A lower bound from an effective Hamiltonian: 4 electrons in 4 orbitals of dimethylzinc with its C1–Zn–C3 angle at 155°

Dimethylzinc (C₂H₆Zn, SMILES C[Zn]C, with its heavy atoms numbered from the left), with its C1–Zn–C3 angle set to 155°. Bond lengths in Å: C1–Zn, Zn–C3 2.04. We keep 4 electrons in 4 delocalized RHF/def2-SVP orbitals, named by their main parts, and freeze the other 44. Filled in the mean field: 1 = σ(C1–Zn) + σ(Zn–C3), 2 = σ(C1–Zn) − σ(Zn–C3). Empty: 3 = σ*(C1–Zn–C3), 4 = σ*′(C1–Zn–C3).
H = Σ h_pq E_pq + ½ Σ (pq|rs) (E_pq E_rs − δ_qr E_ps), where E_pq = a†_p↑ a_q↑ + a†_p↓ a_q↓. It is defined by these rounded integrals, in millihartree, with h_pq = h_qp and (pq|rs) = (qp|rs) = (rs|pq). Any others are small, and are set to zero.
h11 = −1410, h22 = −1345, h33 = −944, h44 = −610, h13 = −23, h24 = −35
(11|11) = 353, (11|22) = 361, (11|33) = 335, (11|44) = 318, (22|22) = 380, (22|33) = 340, (22|44) = 326, (33|33) = 334, (33|44) = 310, (44|44) = 304
(12|12) = 163, (13|13) = 61, (14|14) = 36, (23|23) = 76, (24|24) = 49, (34|34) = 88
(11|13) = 20, (11|24) = 12, (22|13) = 47, (22|24) = 33, (33|13) = 21, (33|24) = 22, (44|13) = 21, (44|24) = 15
(12|14) = 23, (12|23) = 91, (12|34) = 112, (13|24) = 51, (14|23) = 40, (14|34) = 23, (23|34) = 70

The aim is a lower bound on the lowest singlet level of one symmetry from a small matrix. The search is for the few configurations that have to be treated exactly. The exact low levels and their states were computed first, by diagonalization. No proof relies on them, but they were used to pose the problem, and help to choose the symmetry, where to start, which bounds to try or keep and when to stop. A ket such as |u2d0⟩ is the normalized, spin-adapted configuration with those occupations n1, n2, …, where u and d are single electrons that raise and lower the running spin by ½ (Condon–Shortley phases, creators in orbital order). Numbers are shown rounded, so 0.00 need not be exactly zero, and bounds are rounded outwards. Any number whose inputs aren't all shown comes from unrounded values, and a list of the lowest or largest may stop within a tie.

Setting up
Every term of H conserves the parity of n2 + n4. E₁ ≤ E₂ ≤ … are the levels of H on the 12 singlet configurations of 4 electrons with n2 + n4 even.
Measure energies from ⟨2200|H|2200⟩ = 2h11 + 2h22 + (11|11) + (22|22) + 4(11|22) − 2(12|12) = −2·1410 − 2·1345 + 353 + 380 + 4·361 − 2·163 = −3659. The mean field of |2200⟩, F_pq = h_pq + Σ_r n_r [(pq|rr) − ½(pr|rq)], has F11 = −498, F22 = −406, F33 = 269 and F44 = 593, with the rest at most 1 in size.
The lowest diagonal energies:
  |2200⟩ at 0
  ⟨u2d0|H|u2d0⟩ = F33 − F11 − (11|33) + 2(13|13) = 269 + 498 − 335 + 2·61 = 554
  ⟨2u0d|H|2u0d⟩ = F44 − F22 − (22|44) + 2(24|24) = 593 + 406 − 326 + 2·49 = 771
  ⟨2020|H|2020⟩ = 2F33 − 2F22 + (22|22) + (33|33) − 4(22|33) + 2(23|23) = 2·269 + 2·406 + 380 + 334 − 4·340 + 2·76 = 856

Round 1
Gershgorin's theorem, with positive weights w, comes from a square (w_g c_f ± w_f c_g)² in the amplitudes of each two coupled configurations. Outside a chosen model space, it puts H above the diagonal matrix G_f = H_ff − R_f/w_f, with R_f = Σ |H_fg| w_g over the others outside. If the model space has m configurations, then by min-max level m + 1 is at least the lowest row G_f.
Take |2200⟩ as the model space. To reach a target t, start at w = 1 and keep raising each weight to the first whole number above R_f/(H_ff − t).
Take the target t = 0.5 H_ff − 70, the best for the fold below of ten that were tried, each raised by bisection as far as limited weights allow. Four rows fall short, the worst needing 370/347 = 1.1 for |u2d0⟩, 833/498 = 1.7 for |2020⟩ and 1064/810 = 1.3 for |udud⟩. The weights settle at 28 for |2020⟩; 21 for |udud⟩; 20 for |0220⟩; 19 for |u2d0⟩; 15 for |2u0d⟩; 14 for |0202⟩; 13 for |2002⟩; 12 for |uudd⟩; 9 for |0u2d⟩; 7 for |u0d2⟩; 6 for |0022⟩. For example:
  |2020⟩: 856 − (184·21 to |udud⟩ + 163·20 to |0220⟩ + 6642 to 7 others)/28 = 364
Solving numerically puts the best energy e for the fold below near −39. For comparison, first take e = 0.
Let i and j run over a model space, and on the span of the other configurations let H be at least a diagonal matrix with entries b_f > e. Completing the square in their amplitudes folds them into the effective Hamiltonian M_ij = H_ij − Σ_f H_if H_fj/(b_f − e) (Löwdin's partitioning). As H − e has no more negative eigenvalues than M − e, and M falls as e rises, level k is at least the lesser of e and M's k-th eigenvalue.
Fold into |2200⟩, with b_f = 0.5 H_ff − 70 and e = 0. The largest terms:
  |2020⟩: coupling 76; H_ff = 856, b_f − e = 358
  |2002⟩: coupling 49; H_ff = 1476, b_f − e = 668
  |udud⟩: coupling −91; H_ff = 1480, b_f − e = 670
  |0220⟩: coupling 61; H_ff = 1003, b_f − e = 431.5
Then:
  M11 = 0 − 76²/358 − 91²/670 − 61²/431.5 − … = −43.13
So E₁ ≥ −43.2. As e falls from 0, M rises at the rate Σ H_1f²/(b_f − e)² = 0.092 at first, so the two meet below −43/1.09 = −39, rounded up.
Fold into |2200⟩, with b_f = 0.5 H_ff − 70 and e = −39. The largest terms:
  |2020⟩: coupling 76; H_ff = 856, b_f − e = 397
  |2002⟩: coupling 49; H_ff = 1476, b_f − e = 707
  |udud⟩: coupling −91; H_ff = 1480, b_f − e = 709
  |0220⟩: coupling 61; H_ff = 1003, b_f − e = 470.5
Then:
  M11 = 0 − 76²/397 − 91²/709 − 61²/470.5 − … = −39.82
So E₁ ≥ −39.9.
A configuration with the coupling v to M's eigenvector costs the bound v²/(b_f − e), against a second-order estimate of v²/(H_ff − e). Moving it into the model space should save about the difference, but moving in a low configuration may instead raise every b_f.
Candidates:
  |2020⟩: H_ff = 856, v = 76, cost 15, estimate 6.5
  |u2d0⟩: H_ff = 554, v = 0, cost 0, estimate 0
  |udud⟩: H_ff = 1480, v = −91, cost 12, estimate 5.5
  |0220⟩: H_ff = 1003, v = 61, cost 7.9, estimate 3.6
Moving in each pair, with a new scan of the targets for each, but keeping equal weights where they do nearly as well:
  |2020⟩ and |u2d0⟩, with t = 0.6 H_ff + 10: E₁ ≥ −26.8
  |2020⟩ and |udud⟩, with equal weights: E₁ ≥ −25.6
  |2020⟩ and |0220⟩, with t = 0.7 H_ff − 80: E₁ ≥ −26.6
  |u2d0⟩ and |udud⟩, with t = 0.5 H_ff + 140: E₁ ≥ −35.9
  |u2d0⟩ and |0220⟩, with t = 0.5 H_ff + 80: E₁ ≥ −28.3
  |udud⟩ and |0220⟩, with t = 0.7 H_ff − 70: E₁ ≥ −29.0

Round 2
Take |2200⟩, |2020⟩ and |udud⟩ as the model space. Equal weights give:
  |u2d0⟩: 554 − (62 to |0u2d⟩ + 49 to |u0d2⟩ + 46.5 to |uudd⟩ + 44 to 3 others) = 352.5
  |2u0d⟩: 771 − (62 to |u0d2⟩ + 61 to |0u2d⟩ + 51.4 to |uudd⟩ + 69.4 to 3 others) = 527
The other seven rows are at least 736. So E₄ ≥ 352.
Fold into |2200⟩, |2020⟩ and |udud⟩, with b_f = G_f and e = −25.6. The largest terms:
  |2u0d⟩: couplings −1.4, 99, 66; H_ff = 771, b_f − e = 553
  |2002⟩: couplings 49, 88, 173; H_ff = 1476, b_f − e = 1140
  |u2d0⟩: couplings 0, −129, −40; H_ff = 554, b_f − e = 378
  |0220⟩: couplings 61, 163, 173; H_ff = 1003, b_f − e = 762
  |0202⟩: couplings 36, 0, 184; H_ff = 1639, b_f − e = 976
Then:
  M11 = 0 − 61²/762 − 49²/1140 − 36²/976 − … = −8.8
  M22 = 856 − 129²/378 − 163²/762 − 99²/553 − … = 744.9
  M33 = 1480 − 173²/762 − 184²/976 − 173²/1140 − … = 1355.5
  M23 = 184 − 163·173/762 − 129·40/378 − 88·173/1140 + … = 113.4
  M13 = −91 − 61·173/762 − 49·173/1140 − 36·184/976 + … = −118.9
M's lower triangle:
  |2200⟩: −8.8
  |2020⟩: 61.0, 744.87
  |udud⟩: −118.9, 113.4, 1355.54
Its eigenvalues are −25.6, 733.1 and 1384.1. So E₁ ≥ −25.6.
The eigenvector for E₁ is (0.99, −0.09, 0.09). Candidates:
  |2u0d⟩: H_ff = 771, v = −4.4, cost 0.034, estimate 0.024
  |2002⟩: H_ff = 1476, v = 56.5, cost 2.8, estimate 2.1
  |u2d0⟩: H_ff = 554, v = 8.2, cost 0.18, estimate 0.12
  |0220⟩: H_ff = 1003, v = 62, cost 5.0, estimate 3.7
  |0202⟩: H_ff = 1639, v = 53, cost 2.9, estimate 1.7
Moving in each pair, with a new scan of the targets for each, but keeping equal weights where they do nearly as well:
  |2u0d⟩ and |2002⟩, with t = 0.8 H_ff − 30: E₁ ≥ −23.31
  |2u0d⟩ and |u2d0⟩, with t = 0.5 H_ff + 350: E₁ ≥ −24.33
  |2u0d⟩ and |0220⟩, with t = 0.8 H_ff − 40: E₁ ≥ −22.84
  |2u0d⟩ and |0202⟩, with equal weights: E₁ ≥ −22.73
  |2002⟩ and |u2d0⟩, with t = 0.7 H_ff + 100: E₁ ≥ −23.15
  |2002⟩ and |0220⟩, with t = 0.9 H_ff − 150: E₁ ≥ −21.75
  |2002⟩ and |0202⟩, with equal weights: E₁ ≥ −22.34
  |u2d0⟩ and |0220⟩, with t = 0.8 H_ff − 50: E₁ ≥ −22.86
  |u2d0⟩ and |0202⟩, with equal weights: E₁ ≥ −22.78
  |0220⟩ and |0202⟩, with equal weights: E₁ ≥ −21.84

Round 3
Take |2200⟩, |2020⟩, |udud⟩, |2002⟩ and |0220⟩ as the model space.
Take the target t = 0.9 H_ff − 150. Two rows fall short, needing 438/314 = 1.4 for |0202⟩ and 328/316 = 1.0 for |0u2d⟩. The weights settle at 18 for |0202⟩; 15 for |u2d0⟩ and |0u2d⟩; 14 for |2u0d⟩; 13 for |uudd⟩ and |u0d2⟩; 8 for |0022⟩. For example:
  |0202⟩: 1639 − (129·13 to |u0d2⟩ + 99·15 to |0u2d⟩ + 2452 to 4 others)/18 = 1327
Fold into |2200⟩, |2020⟩, |udud⟩, |2002⟩ and |0220⟩, with b_f = 0.9 H_ff − 150 and e = −21.75. The largest terms:
  |2u0d⟩: couplings −1.4, 99, 66, −27, 0; H_ff = 771, b_f − e = 566
  |u2d0⟩: couplings 0, −129, −40, 0, 1.4; H_ff = 554, b_f − e = 370
  |uudd⟩: couplings −19, 69, −1.7, −88, −88; H_ff = 1200, b_f − e = 952
  |0202⟩: couplings 36, 0, 184, 163, 88; H_ff = 1639, b_f − e = 1347
  |0u2d⟩: couplings 0, 33, −78, 0, −40; H_ff = 1661, b_f − e = 1367
  |0022⟩: couplings 0, 36, −91, 61, 49; H_ff = 2253, b_f − e = 1899
Then:
  M11 = 0 − 36²/1347 − 19.1²/952 − 1.4²/566 = −1.35
  M22 = 856 − 129²/370 − 99²/566 − 69²/952 − … = 786.79
  M33 = 1480 − 184²/1347 − 66²/566 − 78²/1367 − … = 1430.63
  M44 = 1476 − 163²/1347 − 88²/952 − 61²/1899 − … = 1444.52
  M45 = 0 − 163·88/1347 − 88.33·88.3/952 − 61·49/1899 = −20.42
M's lower triangle:
  |2200⟩: −1.35
  |2020⟩: 77.63, 786.79
  |udud⟩: −95.79, 163.81, 1430.63
  |2002⟩: 42.81, 98.44, 155.62, 1444.52
  |0220⟩: 56.88, 169.935, 161.04, −20.42, 986.63
Its eigenvalues are −21.74, 677.16, 989.02, 1338.97 and 1663.81. So E₁ ≥ −21.75.

A trial state for E₁
Let ψ be the normalized lowest state in a trial space of selected configurations, with the mean μ (an upper bound), the residual r = (H − μ)ψ and the variance σ² = |r|². Select |2200⟩, |2020⟩, |udud⟩, |2002⟩ and |0220⟩. Then μ = −19.77 and σ² = 2290. Here ψ = 0.99|2200⟩ − 0.09|2020⟩ + 0.08|udud⟩ − 0.06|0220⟩ − 0.04|2002⟩.
The largest |r| are 40 on |0202⟩, 17 on |uudd⟩ and 16 on |0022⟩. Add all above 10, which takes the trial space from five to eight configurations. Then μ = −21.17 and σ² = 137.

Result
So E₁ lies in [−21.75, −21.1], a window of 0.65. Diagonalization gives E₁ = −21.350 and E₂ = 479 (computed).

A second case: one C–H σ bond and one Zn–C σ bond of dimethylzinc with its C3–H9 bond stretched to 1.50 Å

Dimethylzinc (C₂H₆Zn, SMILES C[Zn]C, with its heavy atoms numbered from the left), with its C3–H9 bond stretched from 1.09 to 1.50 Å. Bond lengths in Å: Zn–C3 2.04; C3–H7 1.09. We keep 4 electrons in 4 localized RHF/def2-SVP orbitals, and freeze the other 44. Filled in the mean field: 1 = σ(C3–H7), 2 = σ(Zn–C3). Empty: 3 = σ*(Zn–C3), 4 = σ*(C3–H7).
Now H has these integrals:
h11 = −2108, h22 = −1793, h33 = −901, h44 = −1239, h12 = −146, h13 = 52, h14 = −151, h23 = 246, h24 = −43, h34 = 55
(11|11) = 690, (11|22) = 393, (11|33) = 333, (11|44) = 633, (22|22) = 545, (22|33) = 428, (22|44) = 402, (33|33) = 370, (33|44) = 343, (44|44) = 635
(12|12) = 20, (13|13) = 12, (14|14) = 151, (23|23) = 89, (24|24) = 22, (34|34) = 14
(11|12) = 16, (11|13) = −19, (11|14) = −2, (11|23) = −89, (11|24) = 26, (11|34) = 4, (22|12) = 25, (22|13) = −20, (22|14) = 85, (22|23) = −78, (22|34) = 5, (33|12) = 16, (33|13) = −14, (33|14) = 67, (33|23) = −53, (33|24) = −2, (33|34) = 6, (44|12) = 9, (44|13) = −15, (44|14) = −7, (44|23) = −99, (44|24) = 17, (44|34) = 11
(12|13) = −11, (12|14) = 10, (12|23) = −6, (12|24) = 16, (12|34) = −12, (13|14) = −3, (13|23) = 5, (13|24) = −10, (13|34) = 9, (14|23) = −42, (14|24) = −10, (23|24) = 2, (23|34) = −5, (24|34) = −14

The aim is a lower bound on the lowest singlet level from a small matrix. The search is for the few configurations that have to be treated exactly. Again the exact levels and states were used to pose the problem, and help to choose where to start, which bounds to try or keep and when to stop.

Setting up
E₁ ≤ E₂ ≤ … are the levels of H on the 20 singlet configurations of 4 electrons.
Measure energies from ⟨2200|H|2200⟩ = 2h11 + 2h22 + (11|11) + (22|22) + 4(11|22) − 2(12|12) = −2·2108 − 2·1793 + 690 + 545 + 4·393 − 2·20 = −5035. The mean field of |2200⟩ has F11 = −652, F22 = −482, F33 = 520, F44 = 658, F12 = −105 and F34 = 74, with the rest at most 1 in size.
The lowest diagonal energies:
  |2200⟩ at 0
  ⟨2ud0|H|2ud0⟩ = F33 − F22 − (22|33) + 2(23|23) = 520 + 482 − 428 + 2·89 = 752 (σ(Zn–C3) → σ*(Zn–C3))
  ⟨2u0d|H|2u0d⟩ = F44 − F22 − (22|44) + 2(24|24) = 658 + 482 − 402 + 2·22 = 782 (σ(Zn–C3) → σ*(C3–H7))
  |u2d0⟩ at 863, |u20d⟩ at 979, |2020⟩ at 1385

Round 1
Take |2200⟩ as the model space. Equal weights give:
  |2ud0⟩: 752 − (151 to |0ud2⟩ + 99 to |u2d0⟩ + 74 to |u02d⟩ + 288.3 to 12 others) = 139.7
  |2u0d⟩: 782 − (107 to |ud02⟩ + 76 to |u20d⟩ + 73 to |2ud0⟩ + 157 to 13 others) = 369
The other 17 rows are at least 416. So E₂ ≥ 139. Ten targets for unequal weights were also tried in the fold below, but gain little or nothing. Solving numerically puts the best energy e for the fold below near −36. For comparison, first take e = 0.
Fold into |2200⟩, with b_f = G_f and e = 0. The largest terms:
  |2020⟩: coupling 89; H_ff = 1385, b_f − e = 756
  |uudd⟩: coupling −55; H_ff = 1629, b_f − e = 1055
  |udud⟩: coupling 52; H_ff = 1423, b_f − e = 545
  |0202⟩: coupling 151; H_ff = 1715, b_f − e = 1207
Then:
  M11 = 0 − 151²/1207 − 89²/756 − 52²/545 − … = −38.0
So E₁ ≥ −38.0. As e falls from 0, M rises at the rate Σ H_1f²/(b_f − e)² = 0.042 at first, so the two meet below −38/1.04 = −36.
Fold into |2200⟩, with b_f = G_f and e = −36. The largest terms:
  |2020⟩: coupling 89; H_ff = 1385, b_f − e = 792
  |uudd⟩: coupling −55; H_ff = 1629, b_f − e = 1091
  |udud⟩: coupling 52; H_ff = 1423, b_f − e = 581
  |0202⟩: coupling 151; H_ff = 1715, b_f − e = 1243
Then:
  M11 = 0 − 151²/1243 − 89²/792 − 52²/581 − … = −36.52
So E₁ ≥ −36.6.
Candidates:
  |2ud0⟩: H_ff = 752, v = 1.4, cost 0.011, estimate 0.0025
  |2u0d⟩: H_ff = 782, v = −1.4, cost 0.005, estimate 0.002
  |2020⟩: H_ff = 1385, v = 89, cost 10, estimate 5.6
  |0202⟩: H_ff = 1715, v = 151, cost 18, estimate 13
Moving in each one, with a new scan of the targets for each, but keeping equal weights where they do nearly as well:
  |2ud0⟩, with equal weights: E₁ ≥ −36.0
  |2u0d⟩, with equal weights: E₁ ≥ −36.2
  |2020⟩, with equal weights: E₁ ≥ −31.3
  |0202⟩, with t = 0.8 H_ff − 260: E₁ ≥ −28.5

Round 2
Take |2200⟩ and |0202⟩ as the model space.
Take the target t = 0.8 H_ff − 260. Seven rows fall short, the worst needing 612/410 = 1.5 for |2ud0⟩, 629/537 = 1.2 for |2020⟩ and 860/545 = 1.6 for |udud⟩. The weights settle at 20 for |udud⟩; 19 for |2ud0⟩; 15 for |u2d0⟩, |2020⟩ and |20ud⟩; 7 to 14 for 13 more. For example:
  |udud⟩: 1423 − (178.4·13 to |uudd⟩ + 145·15 to |20ud⟩ + 6341 to 15 others)/20 = 881
Fold into |2200⟩ and |0202⟩, with b_f = 0.8 H_ff − 260 and e = −28.5. The largest terms:
  |2020⟩: couplings 89, 0; H_ff = 1385, b_f − e = 876.5
  |uudd⟩: couplings −55, −73; H_ff = 1629, b_f − e = 1072
  |ud02⟩: couplings 14, −132; H_ff = 1601, b_f − e = 1049
  |02ud⟩: couplings −4.2, 105; H_ff = 1760, b_f − e = 1176.5
  |0022⟩: couplings 0, 89; H_ff = 3104, b_f − e = 2252
Then:
  M11 = 0 − 89²/876.5 − 52²/907 − 55²/1072 − … = −15.6
  M22 = 1715 − 132²/1049 − 105²/1176.5 − 73²/1072 − … = 1679.0
  M12 = 151 − 55·73/1072 + 14·132/1049 − 52·18/907 + … = 147.9
M's lower triangle:
  |2200⟩: −15.6
  |0202⟩: 147.9, 1679.0
Its eigenvalues are −28.4 and 1691.8. So E₁ ≥ −28.5.
The eigenvector for E₁ is (1.00, −0.09). Candidates:
  |2ud0⟩: H_ff = 752, v = 1.4, cost 0.005, estimate 0.003
  |2u0d⟩: H_ff = 782, v = −0.19, cost 0.000, estimate 0.000
  |2020⟩: H_ff = 1385, v = 89, cost 9.0, estimate 5.6
  |uudd⟩: H_ff = 1629, v = −49, cost 2.2, estimate 1.4
  |udud⟩: H_ff = 1423, v = 50, cost 2.8, estimate 1.7
Moving in each pair, with a new scan of the targets for each, but keeping equal weights where they do nearly as well:
  |2ud0⟩ and |2u0d⟩, with t = 0.6 H_ff + 110: E₁ ≥ −27.27
  |2ud0⟩ and |2020⟩, with t = 0.8 H_ff − 170: E₁ ≥ −24.12
  |2ud0⟩ and |uudd⟩, with t = 0.7 H_ff − 20: E₁ ≥ −25.68
  |2ud0⟩ and |udud⟩, with t = 0.8 H_ff − 100: E₁ ≥ −25.01
  |2u0d⟩ and |2020⟩, with t = 0.9 H_ff − 340: E₁ ≥ −24.20
  |2u0d⟩ and |uudd⟩, with t = 0.8 H_ff − 200: E₁ ≥ −26.11
  |2u0d⟩ and |udud⟩, with t = 0.8 H_ff − 160: E₁ ≥ −25.60
  |2020⟩ and |uudd⟩, with t = 0.9 H_ff − 340: E₁ ≥ −23.28
  |2020⟩ and |udud⟩, with equal weights: E₁ ≥ −22.46
  |uudd⟩ and |udud⟩, with t = 0.9 H_ff − 320: E₁ ≥ −24.97

Round 3
Take |2200⟩, |0202⟩, |2020⟩ and |udud⟩ as the model space. Equal weights give:
  |2ud0⟩: 752 − (151 to |0ud2⟩ + 99 to |u2d0⟩ + 74 to |u02d⟩ + 235 to 10 others) = 193
  |2u0d⟩: 782 − (107 to |ud02⟩ + 76 to |u20d⟩ + 73 to |2ud0⟩ + 129 to 10 others) = 397
The other 14 rows are at least 456. So E₅ ≥ 193.
Fold into |2200⟩, |0202⟩, |2020⟩ and |udud⟩, with b_f = G_f and e = −22.46. The largest terms:
  |20ud⟩: couplings 2.8, 0, 102, −145; H_ff = 1495, b_f − e = 1134
  |ud20⟩: couplings −7.1, 0, −146, 100; H_ff = 1536, b_f − e = 1191
  |uudd⟩: couplings −55, −73, −73, −178; H_ff = 1629, b_f − e = 1401
  |ud02⟩: couplings 14, −132, 0, 107; H_ff = 1601, b_f − e = 1223
  |02ud⟩: couplings −4.2, 105, 0, −132; H_ff = 1760, b_f − e = 1425
  |0022⟩: couplings 0, 89, 151, 52; H_ff = 3104, b_f − e = 2903
Then:
  M11 = 0 − 55²/1401 − 22²/1538 − 14²/1223 − … = −2.84
  M22 = 1715 − 132²/1223 − 105²/1425 − 73²/1401 − … = 1685.42
  M33 = 1385 − 146²/1191 − 102²/1134 − 151²/2903 − … = 1338.56
  M44 = 1423 − 178²/1401 − 145²/1134 − 132²/1425 − … = 1346.79
  M24 = 18 + 132·107/1223 + 105·132/1425 − 73·178/1401 + … = 28.49
M's lower triangle:
  |2200⟩: −2.84
  |0202⟩: 149.54, 1685.42
  |2020⟩: 84.42, −9.04, 1338.56
  |udud⟩: 44.50, 28.49, 27.615, 1346.79
Its eigenvalues are −22.45, 1314.25, 1374.62 and 1701.51. So E₁ ≥ −22.46.

A trial state for E₁
Select |2200⟩, |0202⟩, |2020⟩ and |udud⟩. Then μ = −20.46 and σ² = 2890. Here ψ = 0.99|2200⟩ − 0.09|0202⟩ − 0.06|2020⟩ − 0.03|udud⟩.
The largest |r| are 38 on |uudd⟩, 22 on |ud02⟩ and 20 on |2002⟩. Add all above 10, and then any whose new residuals are above it, which takes the trial space from four to nine configurations. Then μ = −22.09 and σ² = 115.

Result
So E₁ lies in [−22.46, −22], a window of 0.46. Diagonalization gives E₁ = −22.159 and E₂ = 606 (computed).